Which operators carry a lower bound: 5 electrons in 4 orbitals of the radical [CH2]N=S

The radical CH₂NS (SMILES [CH2]N=S). It lies in the xy plane. Bond lengths in Å: C–N 1.26; N–S 1.55. We keep 5 electrons in 4 localized ROHF/cc-pVDZ orbitals of the doublet, and freeze the other 26. Filled in the mean field: 1 = π(N–S), 2 = πz(C–N). Half filled: 3 = π*(N–S). Empty: 4 = πz*(C–N).

Let a_p and b_p remove an up and a down electron from orbital p, and E_pq = a_p†a_q + b_p†b_q. Then H = Σ h_pq E_pq + ½ Σ (pq|rs) (E_pq E_rs − δ_qr E_ps) is defined by these rounded integrals, with h_pq = h_qp and (pq|rs) = (qp|rs) = (rs|pq). Any others are set to zero. That can drop small repulsion integrals, apart from their mean field, which we add to h. With that and the rounding, this H is only a model of the active space. Energies are in millihartree.
h11 = −2256, h22 = −2142, h33 = −1598, h44 = −1738, h13 = −257, h24 = 338
(11|11) = 540, (11|22) = 434, (11|33) = 380, (11|44) = 420, (22|22) = 509, (22|33) = 290, (22|44) = 494, (33|33) = 414, (33|44) = 291, (44|44) = 510
(12|12) = 18, (13|13) = 96, (14|14) = 15, (23|23) = 5, (24|24) = 146, (34|34) = 7
(11|13) = 98, (11|24) = −121, (22|13) = 97, (22|24) = −49, (33|13) = −26, (33|24) = −64, (44|13) = 89, (44|24) = −23
(12|14) = −15, (12|23) = 9, (12|34) = −8, (13|24) = −37, (14|23) = −7, (14|34) = 8, (23|34) = −4

E₀ is the lowest energy of this finite-basis H for 5 electrons with total spin 1/2. ⟨H⟩ is linear in the moments γ_pq = ⟨E_pq⟩ and Γ(pq|rs) = ⟨E_pq E_rs⟩ − δ_qr γ_ps, the spin-free one- and two-electron reduced density matrices (RDMs). As H is real, we can take the state to be real, with γ_pq = γ_qp and Γ(pq|rs) = Γ(rs|pq) = Γ(qp|sr). Minimizing ⟨H⟩ over all values of the moments that meet a chosen set of necessary conditions is a semidefinite program, and gives a lower bound (the variational 2-RDM method, or bootstrap).

Our operators are the excitations E_pq, the triplet excitations M_pq = √6 b_p†a_q, the singlet pairs S_pq = b_q a_p + b_p a_q, the triplet pairs T_pq = √6 a_q a_p, the hole pairs S† and T†, and c_p = √2 a_p and c†. The square roots only clear fractions. Averaging a state over all directions of its spin leaves γ and Γ unchanged, so we always do so, for trial states too. Then γ and Γ determine the averages of our operators' products. Normal ordering gives
⟨E_pq†E_rs⟩ = δ_pr γ_qs + Γ(qp|rs)
⟨M_pq†M_rs⟩ = 3δ_pr γ_qs − Γ(qp|rs) − 2Γ(qs|rp)
⟨S_pq†S_rs⟩ = Γ(pr|qs) + Γ(ps|qr)
⟨T_pq†T_rs⟩ = Γ(pr|qs) − Γ(ps|qr)
For holes, add 2δ_pq w_rs + 2δ_rs w_pq − δ_ps w_rq − δ_rq w_ps to each Γ(pq|rs), where w = δ − γ.

The N-representability conditions that we impose are:
- Sum rules, two for the number of electrons and one for the total spin: R = Σ γ_pp − 5, R_pq = Σ_r Γ(pq|rr) − 4γ_pq and V = Σ Γ(pq|qp) + 4 are zero.
- Box bounds: 0 ≤ γ_pp ≤ 2, 0 ≤ Γ(pp|qq) ≤ 4, and any other γ is within ±1 and Γ within ±2.
- ⟨A†A⟩ ≥ 0 for each single operator A above.
- The square O†O has ⟨O†O⟩ ≥ 0 for every real combination O of the operators in a chosen basis, so that their moment matrix ⟨A†B⟩ is positive semidefinite. It has a block for each type of operator, and the constant 1 counts as type E. Complete blocks give the P (S, T), Q (S†, T†) and G (E, M) conditions.

This H is small enough to diagonalize, so we do that first. To make a trial state, we take the main kets of the exact lowest state, and optimize and round their amplitudes. This trial state, which we don't normalize, gives an upper bound. In its kets, pq creates the singlet pair a_p†b_q† + a_q†b_p†, pp creates a_p†b_p†, and a lone p creates a_p†.
ψ = 200|11 22 3⟩ − 37|11 44 3⟩ − 5|24 33 1⟩ − 4|11 34 2⟩ + 3|12 33 4⟩ − 3|22 44 3⟩ + 2|22 44 1⟩
Its energy is U ≈ −6435.525, and its correlation energy, counted from its first ket, is 30. The orbitals hold 2.00, 1.93, 1.00 and 0.07 electrons. By the gap we mean U minus the lower bound, and by a gain or loss a rise or fall of the lower bound. We also use E₀ to judge our progress and decide when to stop.

We start with all 73 operators in the basis. The bound is then −6436.178, and the gap is 0.653. Adding the T1 and T2 conditions as well, ⟨O†O + OO†⟩ ≥ 0 for every cubic O, would leave 0.083. The question is which of our operators the bound needs, if we let the gap grow to a limit of about 4.2. Choices are made before rounding, and ties or very near ties are broken arbitrarily. Gains, losses and computed bounds follow from the rounded gaps, so a very small gain or loss shows as zero. Moments, matrix entries, weights and other diagnostics are each rounded from unrounded values, so they can disagree in the last digits, or show as zero when small. Numbers are computed in floating point unless they are called proved. Proved bounds are rounded outwards, and the windows between them come from the printed numbers, as do percentages. By the minimizer we mean the optimal moments, taken near their analytic centre if they aren't unique.

Leaving aside the smallest blocks:
block | operators | gap without it | gap with no other block
E | 17 | 14.15 | 34.2
M | 16 | 1.458 | 233.4
S | 10 | 0.757 | 854
S† | 10 | 14.54 | 558
T | 6 | 0.653 | 2559
T† | 6 | 0.708 | 2327

The dual solution is a certificate: it writes ⟨H⟩ as the bound plus nonnegative terms, such as weighted squares. A term's slack is its value in ψ, so the slacks add up to the gap and show where the bound, or ψ, falls short. In a tight certificate, an operator's square can therefore have a large weight only if the operator nearly annihilates ψ. A certificate's split into squares isn't unique, so squares that we quote in different places can come from different splits.

These are some of the certificate's main squares:
weight | operator | slack
248 | E24 − 0.21 E13 + 0.19 E42 − 0.12 E11 + … | 0.20
78 | S12† − 0.34 S14† + 0.09 S23† − 0.07 S34† | 0.03
51 | M12 − 0.22 M14 − 0.18 M34 + 0.08 M23 + … | 0.07
40 | M24 − 0.18 M42 − 0.12 M44 + 0.09 M13 + … | 0.11
27 | S33† + 0.78 S11† − 0.35 S24† + 0.29 S22† + … | 0.002
19 | E22 + 0.99 E44 + 0.25 E11 − 2.5 + … | 0.02
6.1 | S11† + 0.74 S22† − 0.15 S24† + 0.15 S44† | 0.001
2.3 | S44 + 0.59 S33 + 0.18 S22 + 0.05 S24 + … | 0.01
To see why E24 and E42 go together, note that E24|11 44 3⟩ = E42|11 22 3⟩. These kets have amplitudes −37 and 200 in ψ, so they cancel in E24 + 0.18 E42. Its square averages to 0.0046 in ψ, against 0.070 for E24 alone.
Note that S12†|12 33 4⟩ = 2 S34†|11 22 3⟩ and S12†|24 33 1⟩ = −S34†|11 22 3⟩. In ψ, |12 33 4⟩, |24 33 1⟩ and |11 22 3⟩ have amplitudes 3, −5 and 200, so they cancel in S12† − 0.055 S34†. Its square averages to 0.000005 in ψ, against 0.0029 for S12† alone.
Since M12 puts an electron into the nearly full π(N–S), it nearly annihilates ψ, and its square averages to only 0.0034 there.

Losses from leaving out sum rules instead: the R_pp → 0.056; the other R_pq → 0.000; the spin rules → 0.067; all but R → 0.124.

We first remove the whole of blocks T, c and c†, which leaves a gap of 0.653. We then try removing each operator in turn, and drop E21, E23, E32, E33, M44, S11, S12, S13, S14, S23, S24, S34, S14†, T13† and T24†, which add little. That leaves a gap of 0.672. From here we remove one operator at a time. Removing an operator is like adding an infinite ε to its diagonal entry in the moment matrix. As ε grows, the bound falls at the rate Z, the operator's diagonal entry in the certificate's Gram matrix. But Z shrinks as other operators take over, at first over the range r = −Z/(dZ/dε). So Zr is a rough guide to the loss. It is usually too low, and far too low if the others can't take over fully. One extra solve gives Z and r for every operator, from the interior-point solver's Hessian on the central path at a barrier weight of gap/200. The first time, we try every removal by solving again. After that we try the four with the least Zr, five at random, and those that lost least when last tried. We take the one that loses least, and the tables show it with a random sample of the others that we tried.

With 44 operators left, the gap is 0.672. We try 44 removals, and show 7.
operator | Z | r | Zr | loss
E31 | 1.4 | 1.3 | 1.8 | 3.05
E43 | 0.021 | 0.56 | 0.012 | 0.018
M31 | 0.013 | 1.9 | 0.025 | 0.036
S22 | 0.081 | 0.31 | 0.025 | 0.068
S23† | 1.5 | 0.070 | 0.11 | 0.165
T12† | 17 | 0.0025 | 0.043 | 0.037
T34† | 0.013 | 1.0 | 0.013 | 0.010
We remove T34†, which puts a triplet pair into π*(N–S) and πz*(C–N).
The new minimizer has Γ(13|24) = 0.077 (0.063 in ψ; coefficient −74 in ⟨H⟩, counting every term with this moment). For A = T12† and B = T34†,
⟨A†A⟩ = 6 − 3γ11 − 3γ22 + Γ(11|22) − Γ(12|21) = 0.0017
⟨A†B⟩ = Γ(13|24) − Γ(14|23) = 0.088, ⟨B†B⟩ = 6 − 3γ33 − 3γ44 + Γ(33|44) − Γ(34|43) = 2.88
So O = A − 0.03B has ⟨O†O⟩ = −0.0010, against 0.00007 in ψ.

With 43 operators left, the gap is 0.682. We try 9 removals, and show 6.
operator | Z | r | Zr | loss
E12 | 4.3 | 0.0029 | 0.012 | 0.015
E43 | 0.024 | 0.57 | 0.014 | 0.022
M11 | 1.4 | 0.0065 | 0.009 | 0.012
M12 | 41 | 0.0060 | 0.25 | 0.148
S12† | 62 | 0.0037 | 0.23 | 0.257
S23† | 1.6 | 0.065 | 0.10 | 0.174
We remove M11, which flips the spin in π(N–S).
The new minimizer has Γ(12|23) = 0.019 (0.001 in ψ; coefficient 18 in ⟨H⟩) and γ13 = −0.014 (0.000 in ψ; coefficient −514 in ⟨H⟩). For A = M22, B = M11 and C = M13,
⟨A†A⟩ = 3γ22 − 3Γ(22|22) = 0.0082
⟨A†B⟩ = −Γ(11|22) − 2Γ(12|21) = −0.0071, ⟨B†B⟩ = 3γ11 − 3Γ(11|11) = 0.0066
⟨A†C⟩ = −2Γ(12|23) − Γ(13|22) = −0.0085, ⟨B†C⟩ = 3γ13 − 3Γ(11|13) = 0.0003, ⟨C†C⟩ = 3γ33 − 2Γ(11|33) − Γ(13|31) = 0.012
So O = A + 0.8B + 0.6C has ⟨O†O⟩ = −0.0045, against 0.0082 in ψ.

With 42 operators left, the gap is 0.694. We try 9 removals, and show 5.
operator | Z | r | Zr | loss
E11 | 5.0 | 0.0050 | 0.025 | 0.061
E12 | 5.0 | 0.0032 | 0.016 | 0.022
E43 | 0.024 | 0.56 | 0.013 | 0.020
M13 | 0.80 | 0.011 | 0.009 | 0.027
S12† | 54 | 0.0037 | 0.20 | 0.246
We remove E43, which moves an electron from π*(N–S) to πz*(C–N).
The new minimizer has Γ(14|41) = −0.0706 (−0.0691 in ψ; coefficient 15 in ⟨H⟩) and Γ(14|43) = −0.0033 (−0.0002 in ψ; coefficient 16 in ⟨H⟩). For A = E14, B = E34, C = E41 and D = E43,
⟨A†A⟩ = γ44 + Γ(14|41) = 0.001122
⟨A†B⟩ = Γ(14|43) = −0.00331, ⟨B†B⟩ = γ44 + Γ(34|43) = 0.0442
⟨A†C⟩ = Γ(14|14) = −0.0342, ⟨B†C⟩ = Γ(14|34) = −0.018, ⟨C†C⟩ = γ11 + Γ(14|41) = 1.92
⟨A†D⟩ = Γ(14|34) = −0.0176, ⟨B†D⟩ = Γ(34|34) = −0.004, ⟨C†D⟩ = γ13 + Γ(14|43) = −0.02, ⟨D†D⟩ = γ33 + Γ(34|43) = 0.97
So O = A + 0.1B + 0.02C + 0.02D has ⟨O†O⟩ = −0.00012, against 0.00051 in ψ.

Next we remove the constant, which leaves a gap of 0.735.

With 40 operators left, the gap is 0.735. We try 10 removals, and show 7.
operator | Z | r | Zr | loss
E12 | 6.1 | 0.0036 | 0.022 | 0.034
E41 | 0.023 | 1.0 | 0.023 | 0.037
M31 | 0.015 | 2.3 | 0.035 | 0.055
M42 | 1.2 | 1.5 | 1.8 | 1.349
S33 | 1.4 | 0.011 | 0.015 | 0.160
S13† | 87 | 0.022 | 1.9 | 69.0
T12† | 6.3 | 0.0022 | 0.014 | 0.020
We remove T12†, which puts a triplet pair into π(N–S) and πz(C–N).
The new minimizer has γ24 = 0.012 (0.016 in ψ; coefficient 676 in ⟨H⟩) and γ13 = −0.018 (0.000 in ψ; coefficient −514 in ⟨H⟩). For A = T12†, B = T14† and C = T23†,
⟨A†A⟩ = 6 − 3γ11 − 3γ22 + Γ(11|22) − Γ(12|21) = 0
⟨A†B⟩ = −3γ24 + Γ(11|24) − Γ(12|41) = 0.0027, ⟨B†B⟩ = 6 − 3γ11 − 3γ44 + Γ(11|44) − Γ(14|41) = 0.0072
⟨A†C⟩ = 3γ13 + Γ(12|23) − Γ(13|22) = 0.002, ⟨B†C⟩ = Γ(12|43) − Γ(13|42) = 0.028, ⟨C†C⟩ = 6 − 3γ22 − 3γ33 + Γ(22|33) − Γ(23|32) = 0.11
So O = A − B + 0.2C has ⟨O†O⟩ = −0.0042, against 0.0025 in ψ.

With 39 operators left, the gap is 0.755. We try 11 removals, and show 6.
operator | Z | r | Zr | loss
E12 | 1.8 | 0.0034 | 0.006 | 0.030
E41 | 0.024 | 1.0 | 0.024 | 0.039
M22 | 1.4 | 0.019 | 0.027 | 0.050
S11† | 19 | 0.025 | 0.48 | 11.91
S13† | 86 | 0.022 | 1.9 | 83.4
T23† | 2.0 | 0.043 | 0.086 | 0.087
We remove E12, which moves an electron from πz(C–N) to π(N–S).
The new minimizer has Γ(12|41) = −0.004 (−0.016 in ψ; coefficient −30 in ⟨H⟩). For A = E14, B = E12 and C = E34,
⟨A†A⟩ = γ44 + Γ(14|41) = 0.001
⟨A†B⟩ = γ24 + Γ(12|41) = 0.0062, ⟨B†B⟩ = γ22 + Γ(12|21) = 0.007
⟨A†C⟩ = Γ(14|43) = −0.003, ⟨B†C⟩ = Γ(12|43) = 0.014, ⟨C†C⟩ = γ44 + Γ(34|43) = 0.04
So O = A − 0.9B + 0.3C has ⟨O†O⟩ = −0.010, against 0.0011 in ψ.

Next we remove M22, which leaves a gap of 0.815.

With 37 operators left, the gap is 0.815. We try 9 removals, and show 6.
operator | Z | r | Zr | loss
E34 | 0.65 | 0.10 | 0.065 | 0.677
E41 | 0.028 | 1.1 | 0.031 | 0.052
E42 | 9.1 | 2.0 | 18 | 13.99
M13 | 0.47 | 0.016 | 0.008 | 0.010
M41 | 0.016 | 4.2 | 0.067 | 0.117
S33 | 1.2 | 0.019 | 0.023 | 0.179
We remove M13, which moves an electron from π*(N–S) to π(N–S) and flips its spin. That makes T14† matter more: its loss rises from 0.155 to 0.927.
The new minimizer has Γ(12|43) = 0.018 (0.010 in ψ; coefficient −16 in ⟨H⟩) and Γ(23|34) = 0.09 (0.03 in ψ; coefficient −8 in ⟨H⟩). For A = M24, B = M13, C = M42 and D = M33,
⟨A†A⟩ = 3γ44 − 2Γ(22|44) − Γ(24|42) = 0.2050
⟨A†B⟩ = −2Γ(12|43) − Γ(13|42) = −0.0223, ⟨B†B⟩ = 3γ33 − 2Γ(11|33) − Γ(13|31) = 0.014
⟨A†C⟩ = −3Γ(24|24) = 1.0632, ⟨B†C⟩ = −Γ(13|24) − 2Γ(14|23) = −0.059, ⟨C†C⟩ = 3γ22 − 2Γ(22|44) − Γ(24|42) = 5.778
⟨A†D⟩ = −2Γ(23|34) − Γ(24|33) = −0.194, ⟨B†D⟩ = −3Γ(13|33) = 0.070, ⟨C†D⟩ = −2Γ(23|34) − Γ(24|33) = −0.19, ⟨D†D⟩ = 3γ33 − 3Γ(33|33) = 2.99
So O = A + 0.5B − 0.18C + 0.04D has ⟨O†O⟩ = −0.0039, against 0.0040 in ψ.

Next we remove M31, which leaves a gap of 0.888.

With 35 operators left, the gap is 0.888. We try 9 removals, and show 8.
operator | Z | r | Zr | loss
E14 | 71 | 0.0037 | 0.26 | 0.731
E41 | 0.029 | 1.2 | 0.035 | 0.059
M21 | 0.25 | 0.17 | 0.043 | 0.077
M23 | 0.41 | 0.082 | 0.034 | 0.066
M43 | 0.024 | 2.6 | 0.062 | 0.113
S33 | 1.0 | 0.030 | 0.030 | 0.214
S33† | 70 | 0.043 | 3.0 | 224.0
S34† | 0.54 | 1.5 | 0.81 | 1.113
We remove E41, which moves an electron from π(N–S) to πz*(C–N).
The new minimizer has Γ(14|41) = −0.0716 (−0.0691 in ψ; coefficient 15 in ⟨H⟩) and Γ(14|43) = −0.006 (0.000 in ψ; coefficient 16 in ⟨H⟩). For A = E14, B = E34 and C = E41,
⟨A†A⟩ = γ44 + Γ(14|41) = 0.0005
⟨A†B⟩ = Γ(14|43) = −0.0056, ⟨B†B⟩ = γ44 + Γ(34|43) = 0.06
⟨A†C⟩ = Γ(14|14) = −0.040, ⟨B†C⟩ = Γ(14|34) = −0.02, ⟨C†C⟩ = γ11 + Γ(14|41) = 1.92
So O = A + 0.1B + 0.02C has ⟨O†O⟩ = −0.00093, against 0.00050 in ψ.

With 34 operators left, the gap is 0.947. We try 15 removals, and show 9.
operator | Z | r | Zr | loss
E11 | 2.9 | 0.11 | 0.32 | 41.2
E34 | 0.76 | 0.17 | 0.13 | 0.672
M21 | 0.32 | 0.16 | 0.051 | 0.085
M23 | 0.36 | 0.077 | 0.028 | 0.054
M32 | 0.13 | 1.2 | 0.16 | 0.254
M41 | 0.025 | 6.2 | 0.16 | 0.214
M43 | 0.026 | 2.9 | 0.075 | 0.141
S22 | 0.18 | 0.64 | 0.12 | 0.138
T23† | 3.5 | 0.17 | 0.60 | 0.822
We remove M23, which moves an electron from π*(N–S) to πz(C–N) and flips its spin.
The new minimizer has Γ(12|34) = 0.04 (0.00 in ψ; coefficient −16 in ⟨H⟩). For A = M14, B = M23 and C = M32,
⟨A†A⟩ = 3γ44 − 2Γ(11|44) − Γ(14|41) = 0.013
⟨A†B⟩ = −2Γ(12|34) − Γ(14|32) = −0.043, ⟨B†B⟩ = 3γ33 − 2Γ(22|33) − Γ(23|32) = 0.14
⟨A†C⟩ = −2Γ(13|24) − Γ(14|23) = −0.16, ⟨B†C⟩ = −3Γ(23|23) = −0.01, ⟨C†C⟩ = 3γ22 − 2Γ(22|33) − Γ(23|32) = 2.92
So O = A + 0.3B + 0.06C has ⟨O†O⟩ = −0.0092, against 0.011 in ψ.

With 33 operators left, the gap is 1.001. We try 10 removals, and show 7.
operator | Z | r | Zr | loss
E34 | 0.80 | 0.16 | 0.13 | 0.649
M21 | 0.35 | 0.19 | 0.067 | 0.115
M34 | 0.56 | 0.11 | 0.062 | 0.247
S22 | 0.18 | 0.60 | 0.11 | 0.145
S22† | 11 | 0.045 | 0.50 | 11.67
S24† | 9.3 | 0.012 | 0.11 | 27.08
S33† | 70 | 0.046 | 3.2 | 295.9
We remove M21, which moves an electron from π(N–S) to πz(C–N) and flips its spin.
The new minimizer has Γ(14|32) = −0.09 (0.00 in ψ; coefficient −14 in ⟨H⟩). For A = M12, B = M34, C = M21 and D = M32,
⟨A†A⟩ = 3γ22 − 2Γ(11|22) − Γ(12|21) = 0.0061
⟨A†B⟩ = −Γ(12|43) − 2Γ(13|42) = 0.0041, ⟨B†B⟩ = 3γ44 − 2Γ(33|44) − Γ(34|43) = 0.071
⟨A†C⟩ = −3Γ(12|12) = −0.028, ⟨B†C⟩ = −Γ(12|34) − 2Γ(14|32) = 0.086, ⟨C†C⟩ = 3γ11 − 2Γ(11|22) − Γ(12|21) = 0.196
⟨A†D⟩ = −Γ(12|23) − 2Γ(13|22) = 0.09, ⟨B†D⟩ = 3γ24 − Γ(23|34) − 2Γ(24|33) = −0.09, ⟨C†D⟩ = −3Γ(12|32) = −0.01, ⟨D†D⟩ = 3γ22 − 2Γ(22|33) − Γ(23|32) = 2.91
So O = A − 0.5B + 0.3C − 0.04D has ⟨O†O⟩ = −0.011, against 0.028 in ψ.

With 32 operators left, the gap is 1.116. We try 9 removals, and show 8.
operator | Z | r | Zr | loss
E24 | 244 | 0.25 | 61 | 67.3
M41 | 0.043 | 11 | 0.47 | 0.391
S22 | 0.19 | 0.62 | 0.12 | 0.133
S33 | 0.93 | 0.028 | 0.026 | 0.188
S44 | 5.4 | 0.031 | 0.17 | 0.284
S11† | 22 | 0.016 | 0.35 | 70.3
S13† | 86 | 0.018 | 1.5 | 474
S24† | 8.1 | 0.017 | 0.14 | 32.4
We remove S22, which takes a singlet pair from πz(C–N). That makes M42 matter more: its loss rises from 1.404 to 1.97.
The new minimizer has Γ(34|34) = −0.014 (0.000 in ψ; coefficient 7 in ⟨H⟩), Γ(44|44) = 0.056 (0.067 in ψ), Γ(22|22) = 1.93, Γ(23|23) = 0.00, Γ(24|24) = −0.354 and Γ(33|33) = 0.003. For O = S44 + 0.7 S33 + 0.2 S22,
⟨O†O⟩ = 2Γ(44|44) + 0.98Γ(33|33) + 0.08Γ(22|22) + 2.8Γ(34|34) + 0.8Γ(24|24) + 0.56Γ(23|23) = 0.112 + 0.003 + 0.154 − 0.039 − 0.283 + 0.000 = −0.053, against 0.0068 in ψ.

Next we remove these, with the gap after each: S33 → 1.401; S44 → 1.401.

With 29 operators left, the gap is 1.401. We try 10 removals, and show 6.
operator | Z | r | Zr | loss
E11 | 3.4 | 0.033 | 0.11 | 49.8
E14 | 36 | 0.0056 | 0.20 | 0.697
E22 | 2.9 | 0.028 | 0.081 | 31.3
E42 | 9.0 | 2.2 | 20 | 15.33
M34 | 0.32 | 0.091 | 0.029 | 0.193
T23† | 3.6 | 0.17 | 0.61 | 0.739
We remove M34, which moves an electron from πz*(C–N) to π*(N–S) and flips its spin.
The new minimizer has Γ(13|44) = −0.022 (0.000 in ψ; coefficient 178 in ⟨H⟩) and Γ(33|44) = 0.095 (0.072 in ψ). For A = M14 and B = M34,
⟨A†A⟩ = 3γ44 − 2Γ(11|44) − Γ(14|41) = 0.018
⟨A†B⟩ = −2Γ(13|44) − Γ(14|43) = 0.057, ⟨B†B⟩ = 3γ44 − 2Γ(33|44) − Γ(34|43) = 0.05
So O = A − 0.7B has ⟨O†O⟩ = −0.037, against 0.055 in ψ.

With 28 operators left, the gap is 1.594. We try 17 removals, and show 8.
operator | Z | r | Zr | loss
E14 | 36 | 0.012 | 0.43 | 32.0
E31 | 1.4 | 3.1 | 4.3 | 5.11
M32 | 0.15 | 1.7 | 0.26 | 0.372
M41 | 0.028 | 12 | 0.34 | 0.375
S24† | 8.9 | 0.023 | 0.20 | 48.6
S33† | 71 | 0.18 | 13 | 327
T14† | 24 | 0.052 | 1.2 | 31.9
T23† | 2.7 | 0.45 | 1.2 | 31.9
We remove M32, which moves an electron from πz(C–N) to π*(N–S) and flips its spin.

With 27 operators left, the gap is 1.966. We try 12 removals, and show 6.
operator | Z | r | Zr | loss
E13 | 38 | 0.013 | 0.49 | 110.4
E44 | 11 | 0.019 | 0.21 | 30.6
M33 | 0.073 | 16 | 1.2 | 1.10
M41 | 0.015 | 4.2 | 0.063 | 0.070
M42 | 1.4 | 2.9 | 4.1 | 1.99
S23† | 2.5 | 0.051 | 0.13 | 37.4
We remove M41, which moves an electron from π(N–S) to πz*(C–N) and flips its spin. That makes S44† matter more: its loss rises from 15.08 to 44.2.

With 26 operators left, the gap is 2.036. We try 12 removals, and show 7.
operator | Z | r | Zr | loss
E22 | 4.3 | 0.024 | 0.10 | 35.8
E31 | 1.8 | 3.8 | 6.8 | 6.73
M24 | 41 | 0.27 | 11 | 2.06
M33 | 0.076 | 17 | 1.3 | 1.14
S11† | 50 | 0.027 | 1.4 | 144.8
S23† | 2.5 | 0.047 | 0.12 | 37.5
S24† | 7.9 | 0.026 | 0.21 | 117.4
We remove M33, which flips the spin in π*(N–S).

Next we remove these, with the gap after each: M24 → 4.10; M42 → 4.10.

Every removal that we try now would take the gap past our limit, so we stop. A check of all the removals shows that the cheapest, of M43, would raise it to 8.50. We end with these 23 operators, for which the bound is −6439.63 and the gap is 4.10:
Block E: E11, E13, E14, E22, E24, E31, E34, E42, E44
Block M: M12, M14, M43
Block S†: all but S14†
Block T†: T14†, T23†

Losses don't add. Two operators that can stand in for each other lose more together than the sum, and two that need each other lose less. We try a random 40 of the 194 pairs that share an orbital or a block. These are the three that lose most relative to the sum, the two that lose least, and three more at random:
A | B | without A | without B | without both
E11 | M14 | 63.3 | 63.4 | 306
E24 | E42 | 151.1 | 17.58 | 478
E44 | S24† | 44.8 | 123.5 | 298
E44 | T14† | 44.8 | 32.1 | 75.6
M12 | T23† | 66.8 | 32.1 | 98.9
M14 | S34† | 63.4 | 44.0 | 107.5
S12† | S23† | 66.5 | 52.1 | 81.1
S12† | S34† | 66.5 | 44.0 | 81.1

For comparison, a greedy search upwards from an empty basis picks these, with the gap after each: S13† and S33† → 1911; S11†, S22† and S44† → 1287; S24† → 854; M12 and M14 → 655; M34 → 511; M32 → 387; T12†, T14† and T23† → 214.3; T34† → 120.1; M13 and M44 → 52.4; M24 → 35.3; M43 → 28.98; E24, E31 and E42 → 13.31; M42 → 9.14; E13 → 7.77.

For a proof in whole numbers, we take the conditions that we chose, and leave out operators or split blocks wherever that loses little. We then search for whole numbers near their sum-of-squares certificate for 20⟨H⟩, by lattice reduction and simulated annealing, having found nothing good enough for 4⟨H⟩ or 10⟨H⟩. Each Gram matrix Z below is given by its lower triangle. It is positive semidefinite, since in Gaussian elimination every pivot is positive, and so Σ Z_AB ⟨A†B⟩ ≥ 0.

E24: 3192
E13: −834 1551
E44: 711 190 287
E11: −533 −120 −207 156
E22: 465 143 194 −146 138
E42: 626 −259 113 −87 73 130
E31: −341 78 −80 60 −53 −66 37
Pivots: 3192, 1333, 23, 6.4, 0.51, 0.14, 0.35

E34: 211
E14: 160 154
Pivots: 211, 33

M14: 405
M12: 300 254
M43: −28 −20 2
Pivots: 405, 32, 0.05

S22†: 2150
S13†: 90 1719
S33†: 25 −1095 1430
S11†: 90 175 441 900
S44†: 417 38 35 75 85
S24†: −159 −180 −40 −150 −42 64
Pivots: 2150, 1715, 729, 465, 0.18, 2.9

S12†: 1169
S23†: 180 269
S34†: −140 −80 31
Pivots: 1169, 241, 0.08

T14†: 393
T23†: −160 69
Pivots: 393, 3.9

Single squares, with |O|² = O†O: 1220|M22|² + 1044|S14†|² + 366|T24†|² + 1287|T13†|² + 455|T12†|²
Sum rules: −17310 R + 3494 R11 + 3340 R13 + 4362 R22 − 2400 R24 + 1100 R33 + 4693 R44 − 50 V
Subtract the averages of all these from 20⟨H⟩. For example, these coefficients of 20⟨H⟩ split as follows:
γ24: 13520 = 1156 (E) + 1800 (M) + 964 (S†) + 9600 (sum rules)
Γ(11|24): −4840 = −1240 (E) − 1200 (M) − 2400 (sum rules)
Γ(12|21): 360 = −455 (single squares) − 254 (M) + 1169 (S†) − 100 (sum rules)
Γ(13|31): 1920 = 1588 (E) − 1287 (single squares) + 1719 (S†) − 100 (sum rules)
Γ(24|24): 2920 = 1252 (E) + 1668 (S†)
The remainder is −128622 − 90γ11 + 19γ44 + 7Γ(22|44) + 230Γ(33|33), which by the box bounds is at least −128802.
So E₀ ≥ −128802/20. The computed bound was −6439.63, so this shorter proof gives up 0.47.

With the trial state, we have proved −6440.10 ≤ E₀ ≤ −6435.52, a window of 4.58, or 15% of ψ's correlation energy. Our earlier diagonalization gave E₀ ≈ −6435.60, so the lower bound is off by 4.50 and the upper by 0.08.